Consistent marginals for the spin-½ Ising–Heisenberg sawtooth chain

Each cell n ∈ ℤ has spins aₙ and bₙ of length ½ (ħ = 1), and

H = Σₙ [aᶻₙbᶻₙ + bᶻₙaᶻₙ₊₁ + aₙ·aₙ₊₁].

Bound the ground-state energy per cell, e, by requiring a cluster's density matrix to look translation invariant.

Gaps and percentages come from the printed, rounded numbers, unless stated otherwise.

On the consecutive sites a₁, b₁, a₂, b₂, a₃, b₃ (written a₁…b₃), sharing each term equally among its copies gives

K = (1/3) (aᶻ₁bᶻ₁ + aᶻ₂bᶻ₂ + aᶻ₃bᶻ₃) + (1/2) (bᶻ₁aᶻ₂ + bᶻ₂aᶻ₃ + a₁·a₂ + a₂·a₃),

whose translates add up to H. The sectors of K begin at −0.641 for total Sᶻ = 0 (20 states), −0.6451 for ±1 (15), −0.387 for ±2 (6) and 0.75 for ±3 (1). The lowest is a root of 1728λ³ + 1296λ² + 72λ − 29. So e ≥ −0.6451 (bounds are verified and rounded outwards). Averaged over translations, the true state has the same reduced density matrix (marginal) on a₁…b₂ and a₂…b₃, and minimizing ⟨K⟩ under that condition raises the bound to −7/12. To see what matters, each row below requires one more operator to have the same mean on all its copies in the cluster. Each was picked for its gain and simplicity, from up to 13 tried at that step.

operator | copies' means in the previous optimal density matrix | e ≥ | part of the full gain so far
aᶻₙbᶻₙ | −0.08, 0.02, −0.20 | −0.5916 | 87%
bᶻₙaᶻₙ₊₁ | −0.05, −0.14 | −7/12 | 100%

The multipliers of these conditions add terms that cancel between translates. Rounded, they give the certificate

K′ = (1/3) aᶻ₁bᶻ₁ + (2/3) aᶻ₂bᶻ₂ + (2/3) bᶻ₁aᶻ₂ + (1/3) bᶻ₂aᶻ₃ + 0.5 a₁·a₂ + 0.5 a₂·a₃.

The cluster also holds b₃, which this operator leaves free but the sectors count. The sectors of K′ begin at −7/12 for total Sᶻ = 0, −7/12 for ±1, −0.557 for ±2 and 0.75 for ±3. So e ≥ −7/12.

On a₁…a₄, equal shares give −0.5697, and equal marginals on a₁…a₃ and a₂…a₄ give −0.5426.

operator | copies' means in the previous optimal density matrix | e ≥ | part of the full gain so far | lost if only this row is dropped (from unrounded values)
aₙ·aₙ₊₁ | −0.62, −0.28, −0.62 | −0.5564 | 49% | 73%
aᶻₙbᶻₙ | −0.12, −0.03, 0.01 | −0.5460 | 87% | 13%
bᶻₙaᶻₙ₊₁ | −0.060, −0.019, −0.060 | −0.5426 | 100% | 13%

Rounded, the multipliers of these conditions give

K″ = 0.2 aᶻ₁bᶻ₁ + 0.5 aᶻ₂bᶻ₂ + 0.3 aᶻ₃bᶻ₃ + 0.3 bᶻ₁aᶻ₂ + 0.5 bᶻ₂aᶻ₃ + 0.2 bᶻ₃aᶻ₄ + 0.25 a₁·a₂ + 0.5 a₂·a₃ + 0.25 a₃·a₄.

The sectors of K″ begin at −0.5436 for total Sᶻ = ±½, −0.536 for ±3/2, −0.294 for ±5/2 and 0.75 for ±7/2. So e ≥ −0.5436. The last row's −0.5426 uses the multipliers before rounding, in a separate certificate.

Matrix-product states of bond dimension χ give e ≤ −0.495 (χ = 2), −0.503 (χ = 4), −0.504 (χ = 8) and −0.505 (χ = 16 to 32). The best product state found has −0.375, so the correlation energy is about 0.130. The table's three lower bounds impose no condition, equal means for the terms of H, and equal marginals. The gap from the third to −0.505 is given relative to the correlation energy.

best cluster tried of each length | states | no condition | terms of H | marginals | gap | time
a₁b₁a₂ | 8 | −0.75 | −0.75 | −0.75 | 188% | 0.4 s
a₁…b₂ | 16 | −0.810 | −0.75 | −0.75 | 188% | 0.04 s
a₁…a₃ | 32 | −0.604 | −7/12 | −7/12 | 60% | 0.06 s
a₁…b₃ | 64 | −0.6451 | −7/12 | −7/12 | 60% | 0.08 s
a₁…a₄ | 128 | −0.5697 | −0.5426 | −0.5426 | 29% | 0.1 s
a₁…b₄ | 256 | −0.612 | −0.5426 | −0.5426 | 29% | 0.3 s
a₁…a₅ | 512 | −0.563 | −0.534 | −0.533 | 22% | 3 s

Hence −0.533 ≤ e ≤ −0.505. The lower bound comes from the marginals on a₁…a₅, by a separate certificate that is not printed. On a₁…a₅, operators outside H close 3% of the gap left at −0.534.

uncertified mean | optimum on 6 spins | on 9 | trial state
aᶻₙbᶻₙ | −0.083 | −0.050 | −0.066
bᶻₙaᶻₙ₊₁ | −0.083 | −0.050 | −0.066
aₙ·aₙ₊₁ | −0.417 | −0.433 | −0.373

The optimum has entropy 1.00 bits on a₁…b₃ but 1.92 on a₁…b₂, a drop that no translation-invariant state can have. On a₁…a₅ the drop is 0.97 bits.

With coefficient g on O = aₙ·aₙ₊₁, equal marginals within a₁…b₄ and freshly optimized trial states with χ ≤ 16 give:

g | e ≥ | e ≤ | product state | gap | ⟨O⟩ at the optimum | in the trial state
0.25 | −0.437501 | −0.437499 | −0.437500 | too little correlation energy | 0.250 | 0.250
0.5 | −0.375001 | −0.374999 | −0.375000 | too little correlation energy | −0.044 | 0.250
1 | −0.5426 | −0.505 | −0.375 | 29% | −0.456 | −0.373
1.5 | −0.779 | −0.704 | −0.458 | 30% | −0.481 | −0.415
2 | −1.021 | −0.915 | −0.562 | 30% | −0.489 | −0.428